First hole band in a continuum model of twisted bilayer WSe₂ at 4.5°

Take a moiré period of 4.2 nm and a mass of 0.43 mₑ, rounded so that a wave p = (h, j), in reciprocal vectors 60° apart, costs 264|p|² = 264(h² + hj + j²) meV. Summing over g = (1, 0), (−1, 1), (0, −1), and with illustrative couplings, one valley's holes see −42 Σ cos(g·r + 128°) in layer 1 and −42 Σ cos(g·r − 128°) in layer 2. Tunnelling out of layer 2 multiplies by −13 Σ exp(iq·r), over q = (−1/3, −1/3), (2/3, −1/3), (−1/3, 2/3). Bloch vector k has p = k + G + K in layer 1 and k + G − K in layer 2, with K = (1/3, 1/3). G is any reciprocal vector. With bands E₁(k) ≤ E₂(k) ≤ …, bound the first one's width W and the gap Δ = min E₂ − max E₁, and test whether the band is topological.

Bounds not marked as approximate are rounded outwards (lower ones down, upper ones up), scaled squared distances up and margins down. Percentages and bounds on W and Δ come from the printed numbers.

The potential is at least −124.8 and the tunnelling at most 39 in norm, so H ≥ 264|p|² − 163.8. Using that on the waves beyond a cutoff, in the Schur complement, gives a lower matrix to set against Ritz's. At Γ and ±K, combine each wave with its turns by 120°, which takes (1, 0) to (−1, 1), and by 240°, weighted by 1, ωᵐ and ω²ᵐ, with ω = exp(2πi/3). H conserves this rotation index m, and the waves with |p|² ≤ 1/3 give these small matrices:

k | m | layer: diagonal entry | size of coupling | lowest level ≤ | with more waves
Γ | 0 | 1: 88 − 42 cos 128° ≈ 113.86; 2: 88 − 42 cos 128° ≈ 113.86 | 26 | 87.9 | [85.4, 85.5]
Γ | 1 | 1: 88 − 42 cos 248° ≈ 103.73; 2: 88 − 42 cos 248° ≈ 103.73 | 13 | 90.8 | [85.7, 85.8]
Γ | 2 | 1: 88 − 42 cos 8° ≈ 46.41; 2: 88 − 42 cos 8° ≈ 46.41 | 13 | 33.5 | [28.9, 29.0]
K | 0 | 1: 88 − 42 cos 128° ≈ 113.86; 2: 0 | 13√3 | −4.2 | [−14.6, −14.5]
K | 1 | 1: 88 − 42 cos 8° ≈ 46.41 | – | 46.5 | [37.7, 37.8]
K | 2 | 1: 88 − 42 cos 248° ≈ 103.73 | – | 103.8 | [98.5, 98.6]

Inversion with the layers swapped gives −K the levels of K, with the same m. In the whole zone |k| ≤ 1/√3, and one lower matrix serves for all levels below 49 if the omitted waves lie higher:

waves | omitted waves at least | upper − lower for E₁ and E₂ at the corners
24 | 264(√(13/3) − 1/√3)² − 163.8 ≈ 434 | up to about 0.95
42 | 264(√(19/3) − 1/√3)² − 163.8 ≈ 829 | up to about 0.015

The symmetry k → −k, the rotations and a mirror with complex conjugation leave 1/12 of the zone, a triangle with corners Γ = (0, 0), M = (1/2, 0) and K = (1/3, 1/3). Cut it into cells, and let μ ≤ E₁ be the lower matrix's least eigenvalue. For any point c, μ − 264|k − c|² is concave in k, so its least value at the corners bounds the whole cell. With rounded entries, four triangles give E₁ ≥ −15.2:

corners | μ there | c | 264 × squared distance to c | least difference
Γ, M, (1/6, 1/6) | 28.9, −1.7, 3.5 | (0.37, 0) | 36.2, 4.5, 9.4 | −7.3
(1/6, 1/6), (1/3, 1/12), K | 3.5, −1.7, −14.6 | (0.33, 0.31) | 18.7, 13.4, 0.2 | −15.2
(1/3, 1/12), (5/12, 1/6), K | −1.7, −10.1, −14.6 | (0.33, 0.31) | 13.4, 4.2, 0.2 | −15.1
(1/3, 1/12), M, (5/12, 1/6) | −1.7, −1.7, −10.1 | (5/12, 1/6) | 5.5, 5.5, 0 | −10.1

From above, freeze each cell's lowest state at its centre. Its energy is convex in k, so the corners prove E₁ ≤ 38.3:

corners | frozen state's energy there
Γ, (1/4, 0), (1/12, 1/12) | 38.3, 16.8, 22.3
(1/12, 1/12), (1/4, 0), (1/6, 1/6) | 23.1, 14.3, 5.6
(1/6, 1/6), M, K | 5.2, 4.4, −12.8
(1/4, 0), M, (1/6, 1/6) | 13.9, 1.7, 7.0

E₂ is bounded from below like E₁, after adding to the lower matrix a large multiple of the projector on the centre's lowest state, which has rank one. Conversely, E₁ ≤ −14.536 at K, E₁ ≥ 28.939 at Γ and E₂ ≤ 13.246 at M, so Δ ≤ −15.693 and W ≥ 43.475. The slack is the distance to that, as a share of it. Now bisect the worst cell repeatedly, each half keeping its parent's bound if that is better. Here the corner values and distances aren't rounded.

triangles, at most | min E₁ ≥ | max E₁ ≤ | min E₂ ≥ | W ≤ | slack | time
4 | −14.8 | 38.3 | 8.9 | 53.1 | 22% | 74 ms
16 | −14.542 | 28.944 | 13.147 | 43.486 | 0.025% | 0.3 s
64 | −14.542 | 28.944 | 13.236 | 43.486 | 0.025% | 0.8 s

So 43.475 ≤ W ≤ 43.486 and −15.708 ≤ Δ ≤ −15.693 meV. The bands overlap in energy, so these bounds don't show that band 1 is separate, or decide its Chern number.

As the phase varies from its 128°, these are the lowest state's m and the least margin by which it lies below the next:

phase | Γ | K | −K
10° | 0, by 58 | 0, by 71 | 0, by 71
40° | 0, by 44 | 0, by 76 | 0, by 76
70° | 0, by 2.0 | 0, by 70 | 0, by 70
100° | 2, by 18 | 0, by 55 | 0, by 55
130° | 2, by 18 | 0, by 52 | 0, by 52
160° | 2, by 20 | 0, by 61 | 0, by 61

So bands 1 and 2 touch at Γ between 70 and 100°.